Anticommuting sets for a multi-spin Ising model in a transverse field on an open chain of four sites

Each site has a spin ½ with Pauli matrices X, Y, Z, and a string is a product of these. Enclose the lowest eigenvalue E₀ of
  (a) H = 3Z₁Z₂Z₃ + 4Z₂Z₃Z₄ − 4X₁ − 4X₂ − 3X₃ − 3X₄
  (b) H = −Z₁Z₂Z₃ − Z₂Z₃Z₄ − 3X₁ − 3X₂ − 3X₃ − 3X₄
  (c) H = 3Z₁Z₂Z₃ + 3Z₂Z₃Z₄ − X₁ − X₂ − X₃ − X₄

Bounds are rounded outwards (lower ones down, upper ones up). Percentages come from the rounded numbers as printed.

(a) Giving each term its own lowest eigenvalue, E₀ ≥ −21. These terms anticommute:
  Z₁Z₂Z₃ with X₁, X₂, X₃
  Z₂Z₃Z₄ with X₂, X₃, X₄
A sum Σ aP of mutually anticommuting strings squares to Σ a², so it is at least −√(Σ a²). Splitting the terms into such groups,
  −4X₁ + 3Z₁Z₂Z₃ ≥ −√(16 + 9) = −5
  −4X₂ + 4Z₂Z₃Z₄ ≥ −√(16 + 16) = −4√2
  −3X₃ − 3X₄ ≥ −6 (term by term)
and E₀ ≥ −11 − 4√2 ≥ −16.6569.

Putting a = ⟨P⟩ gives Σ⟨P⟩² ≤ 1 on any such set. These inequalities can be added with weights, even where the sets overlap. The weighted sets
  4 × {Z₁Z₂Z₃, X₁}
  2 × {Z₁Z₂Z₃, X₂}
  2 × {Z₂Z₃Z₄, X₂}
  3 × {Z₂Z₃Z₄, X₃}
  3 × {Z₂Z₃Z₄, X₄}
add up to 6⟨Z₁Z₂Z₃⟩² + 8⟨Z₂Z₃Z₄⟩² + 4⟨X₁⟩² + 4⟨X₂⟩² + 3⟨X₃⟩² + 3⟨X₄⟩² ≤ 14. By Cauchy–Schwarz, with each squared coupling divided by its coefficient in that sum,
  ⟨H⟩² ≤ 14·(9/6 + 16/8 + 16/4 + 16/4 + 9/3 + 9/3) = 245,
so E₀ ≥ −7√5 ≥ −15.6525.

For an upper bound, start from the state with X₁ = X₂ = X₃ = X₄ = 1. With c = cos θ and s = sin θ, U = exp(iθG/2) has U†PU = cP + i·sPG if P anticommutes with G. Apply U in turn for
  G = Z₂Z₃Y₄, c₁ = 12/13, s₁ = −5/13
  G = Y₁Z₂Z₃, c₂ = 24/25, s₂ = −7/25
Only products of the fixed strings have nonzero means in the starting state, so ⟨Z₁Z₂Z₃⟩ = s₂ = −7/25, ⟨Z₂Z₃Z₄⟩ = s₁ = −5/13, ⟨X₁⟩ = c₂ = 24/25, ⟨X₂⟩ = ⟨X₃⟩ = c₁c₂ = 288/325, ⟨X₄⟩ = c₁ = 12/13. This gives ⟨H⟩ = 3·(−7/25) + 4·(−5/13) − 4·(24/25) − 4·(288/325) − 3·(288/325) − 3·(12/13) = −4937/325 ≤ −15.1907.

Hence −15.6525 ≤ E₀ ≤ −15.1907, a gap of 3.0% of the trial energy's depth below the spectrum's mean (at 0). Numerically (uncertified) E₀ ≈ −15.2244, so the lower bound has 93% of the slack. In the numerical ground state the sets have Σ⟨P⟩² ≈ 0.99, 0.88, 0.94, 0.94, 0.99. Equality in the bound would need, among other things, ⟨Z₁Z₂Z₃⟩ ≈ −0.45 and ⟨Z₂Z₃Z₄⟩ ≈ −0.45, where that state has −0.30 and −0.39.

(b) Term by term, E₀ ≥ −14. Grouping the terms,
  −3X₃ − Z₁Z₂Z₃ ≥ −√(9 + 1) = −√10
  −3X₄ − Z₂Z₃Z₄ ≥ −√(9 + 1) = −√10
  −3X₁ − 3X₂ ≥ −6 (term by term)
and E₀ ≥ −6 − 2√10 ≥ −12.3246.

The weighted sets
  1 × {Z₁Z₂Z₃, X₁}
  1 × {Z₁Z₂Z₃, X₂}
  1 × {Z₂Z₃Z₄, X₃}
  1 × {Z₂Z₃Z₄, X₄}
add up to 2⟨Z₁Z₂Z₃⟩² + 2⟨Z₂Z₃Z₄⟩² + ⟨X₁⟩² + ⟨X₂⟩² + ⟨X₃⟩² + ⟨X₄⟩² ≤ 4. By Cauchy–Schwarz,
  ⟨H⟩² ≤ 4·(1/2 + 1/2 + 9 + 9 + 9 + 9) = 148,
so E₀ ≥ −2√37 ≥ −12.1656.

For an upper bound, take these blocks side by side (unnormalized, with Z = 1 on ↑):
  7|↑↑↑⟩ + 6|↑↑↓⟩ + 6|↑↓↑⟩ + 7|↑↓↓⟩ + 6|↓↑↑⟩ + 7|↓↑↓⟩ + 7|↓↓↑⟩ + 6|↓↓↓⟩ on sites 1, 2 and 3, with ⟨X₁⟩ = ⟨X₂⟩ = ⟨X₃⟩ = 84/85, ⟨Z₂Z₃⟩ = 0, ⟨Z₁Z₂Z₃⟩ = 13/85
  |↑⟩ + |↓⟩ on site 4, with ⟨X₄⟩ = 1, ⟨Z₄⟩ = 0
A term's mean is the product of its parts' means in the blocks. This gives ⟨H⟩ = −13/85 − 3·(84/85) − 3·(84/85) − 3·(84/85) − 3 = −1024/85 ≤ −12.0470.

Hence −12.1656 ≤ E₀ ≤ −12.0470, a gap of 0.98% of the trial energy's depth below the spectrum's mean (at 0). Numerically E₀ ≈ −12.1114, so the upper bound has 54% of the slack. In the ground state the sets have Σ⟨P⟩² ≈ 1.00, 0.99, 0.99, 1.00. Equality in the bound would need, among other things, ⟨Z₁Z₂Z₃⟩ ≈ 0.16 and ⟨Z₂Z₃Z₄⟩ ≈ 0.16, where that state has 0.11 and 0.11.

(c) Term by term, E₀ ≥ −10. Grouping the terms,
  −X₃ + 3Z₁Z₂Z₃ ≥ −√(1 + 9) = −√10
  −X₄ + 3Z₂Z₃Z₄ ≥ −√(1 + 9) = −√10
  −X₁ − X₂ ≥ −2 (term by term)
and E₀ ≥ −2 − 2√10 ≥ −8.3246.

The weighted sets
  1 × {Z₁Z₂Z₃, X₁}
  1 × {Z₁Z₂Z₃, X₂}
  1 × {Z₂Z₃Z₄, X₃}
  1 × {Z₂Z₃Z₄, X₄}
add up to 2⟨Z₁Z₂Z₃⟩² + 2⟨Z₂Z₃Z₄⟩² + ⟨X₁⟩² + ⟨X₂⟩² + ⟨X₃⟩² + ⟨X₄⟩² ≤ 4. By Cauchy–Schwarz,
  ⟨H⟩² ≤ 4·(9/2 + 9/2 + 1 + 1 + 1 + 1) = 52,
so E₀ ≥ −2√13 ≥ −7.2112.

For an upper bound, take these blocks side by side:
  6|↑⟩ + |↓⟩ on site 1, with ⟨X₁⟩ = 12/37, ⟨Z₁⟩ = 35/37
  |↑↑⟩ + 6|↑↓⟩ + 6|↓↑⟩ + |↓↓⟩ on sites 2 and 3, with ⟨X₂⟩ = ⟨X₃⟩ = 12/37, ⟨Z₂Z₃⟩ = −35/37
  6|↑⟩ + |↓⟩ on site 4, with ⟨X₄⟩ = 12/37, ⟨Z₄⟩ = 35/37
This gives ⟨H⟩ = 3·(35/37)·(−35/37) + 3·(−35/37)·(35/37) − 12/37 − 12/37 − 12/37 − 12/37 = −9126/1369 ≤ −6.6661.

Hence −7.2112 ≤ E₀ ≤ −6.6661, a gap of 8.2% of the trial energy's depth below the spectrum's mean (at 0). Numerically E₀ ≈ −6.8761, so the lower bound has 61% of the slack. In the ground state the sets have Σ⟨P⟩² ≈ 0.95, 0.88, 0.88, 0.95. Equality in the bound would need, among other things, ⟨X₂⟩ ≈ 0.55, ⟨X₃⟩ ≈ 0.55 and ⟨X₁⟩ ≈ 0.55, where that state has 0.44, 0.44 and 0.50.